The Ca–Br spin correlation in CaBr from energy bounds alone

CaBr has a bond of 2.61 Å, with z pointing from Ca to Br. Ĥ is the Coulomb Hamiltonian of 9 electrons (46 more are frozen) in 8 orbitals: 12σ² 13σ² 6π⁴ 14σ¹ of Hartree–Fock (ROHF) in cc-pVTZ, and the 3 virtual combinations closest to the ANO-RCC-MB space. Its rounded integrals define a finite-basis problem, not the continuum one. Energies are in mEh, with totals counted from E(ROHF) = −3249.325 Eh. The spin-averaged Fock levels are 12σ −935 (90% on Br), 13σ −408 (95% on Br), 6π −380 (97% on Br), 14σ −103 (99% on Ca), 7π 57 (97% on Ca) and 15σ 142 (88% on Ca). Percentages are uncertified weights of orbitals on atoms and, below, of vectors in excitations i → a of the ROHF determinant (only the largest are listed).

ψ is the lowest of 616 ²A₁ states (in C₂v), and A is the Ca–Br spin correlation, the scalar product of the valence spins on the two atoms. Operators are projected on these states. Atomic orbitals are the valence ANO-RCC-MB functions, projected on the active orbitals and Löwdin-orthogonalized. Enclose ⟨A⟩ in ψ from the concavity of the lowest energy of Ĥ + λA, using a sharp floor under the second level and these trial states, found anew at each λ in fixed orbitals: configuration interaction truncated by excitation rank. Bounds are rounded outwards. Widths are taken from the printed bounds; other table entries, intermediate steps and diagnostics use unrounded values.

As exceptions, the worked example's bounds on ⟨A⟩, its δ, each λ* and ratios quoted in the text come from the printed numbers. The Ritz bound U is rounded up, and Temple's L down.

The ROHF value is −0.244. A's spectrum lies between A₋ = −4.5 and A₊ = 0. With ψ as a trial state, the lowest ²A₁ level of Ĥ + λ(A + 0.24) obeys E₀(λ) ≤ E₀(0) + λ(⟨A⟩ + 0.24). So ⟨A⟩ is enclosed by a Ritz bound U ≥ E₀(0) and Temple's L = E − σ²/(β − E) ≤ E₀(±λ), where E and σ are a trial state's mean energy and spread. β is the second level (at λ = 0, 82% 14σ → 15σ) rounded down, and is proved by an untimed Cholesky factorization after lifting the lowest state. λ is in mEh.

CISDT (258 functions) has U = −2.8608. At λ = 5, L = −3.00615 − 1.4633²/(186 + 3.00615) ≈ −3.0175, so ⟨A⟩ ≥ −0.24 + (−3.0175 + 2.8608)/5 ≈ −0.2714. At λ = −5, L = −2.74471 − 1.3040²/(186 + 2.74471) ≈ −2.7538, so ⟨A⟩ ≤ −0.24 + (−2.8608 + 2.7538)/5 ≈ −0.2614.
λ | E | σ | β | L | ⟨A⟩
−20 | −2.5601 | 1.14 | 185 | −2.5670 | ≤ −0.2546
−10 | −2.6566 | 1.24 | 186 | −2.6647 | ≤ −0.2596
−5 | −2.7447 | 1.30 | 186 | −2.7538 | ≤ −0.2614
−2 | −2.8110 | 1.35 | 186 | −2.8206 | ≤ −0.2601
−1 | −2.8353 | 1.36 | 186 | −2.8452 | ≤ −0.2556
0 | −2.8609 | 1.38 | 186 | −2.8710 | –
1 | −2.8876 | 1.39 | 186 | −2.8979 | ≥ −0.2771
2 | −2.9154 | 1.41 | 186 | −2.9260 | ≥ −0.2726
5 | −3.0062 | 1.46 | 186 | −3.0175 | ≥ −0.2714
10 | −3.1818 | 1.56 | 186 | −3.1946 | ≥ −0.2734
20 | −3.6290 | 1.78 | 186 | −3.6458 | ≥ −0.2793

Summed over excited states, the uncertified curvature −E₀″(0) is χ = 2×0.0948²/208 (56% 13σ → 14σ) + 2×0.275²/248 (83% 6π → 7π) + 2×0.145²/330 (63% 13σ → 15σ) + 2×0.211²/853 (40% 12σ → 15σ) + … ≈ 0.00117. If the uncertainty δ = U − L(0) = 0.0102 and χ stayed constant, ±λ would give a width of 2δ/λ + χλ, which is least, 0.0098, at λ* = √(0.0204/0.00117) ≈ 4.2. Of the actual 0.010, rounding aside, about 59% comes from curvature, 37% from the errors of L and the rest from the error of U.

For each trial space, trying round λ in a range set by λ*, the excitation gap and A's spread, and with the width in units of 0.0222, the distance from ROHF's −0.2439 to the uncertified true −0.2661:
trial | dimension | ms each | δ | λ* | best λ tried | lower | upper | width
ROHF | 1 | <0.1 | 12 | 140 | 50, −100 | −0.63 | −0.04 | 27
CIS | 12 | 0.3 | 12 | 140 | 50, −200 | −0.69 | −0.15 | 24
CISD | 79 | 0.7 | 0.61 | 32 | 20, −50 | −0.309 | −0.228 | 3.6
CISDT | 258 | 4 | 0.010 | 4.2 | ±5 | −0.2714 | −0.2614 | 0.45
CISDTQ | 478 | 15 | 0.00085 | 1.2 | ±1 | −0.2676 | −0.2647 | 0.13

From CISDT to CISDTQ, δ shrinks 12-fold and the width 3.4-fold. The ROHF value, −0.24389, is first excluded by CISDT, and CISDTQ proves that correlation in this space lowers ⟨A⟩ by 0.0208 to 0.0238. ⟨A⟩ is negative, as ROHF is the first to prove.

Varying Ca–Br, with new orbitals but λ kept near its best value above, CISDTQ gives:
Ca–Br | ROHF value | β − U | δ | λ | lower | upper
2.30 Å | −0.256 | 182 | 0.00074 | ±1 | −0.2769 | −0.2743
2.61 Å | −0.244 | 189 | 0.00085 | ±1 | −0.2676 | −0.2647
3.10 Å | −0.21 | 155 | 0.00061 | ±1 | −0.2374 | −0.2348
3.50 Å | −0.176 | 118 | 0.00024 | ±0.5 | −0.2044 | −0.2027
4.20 Å | −0.115 | 73 | 3.6×10⁻⁵ | ±0.5 | −0.13965 | −0.13875

So ⟨A⟩ rises at each step from 2.30 Å to 4.20 Å.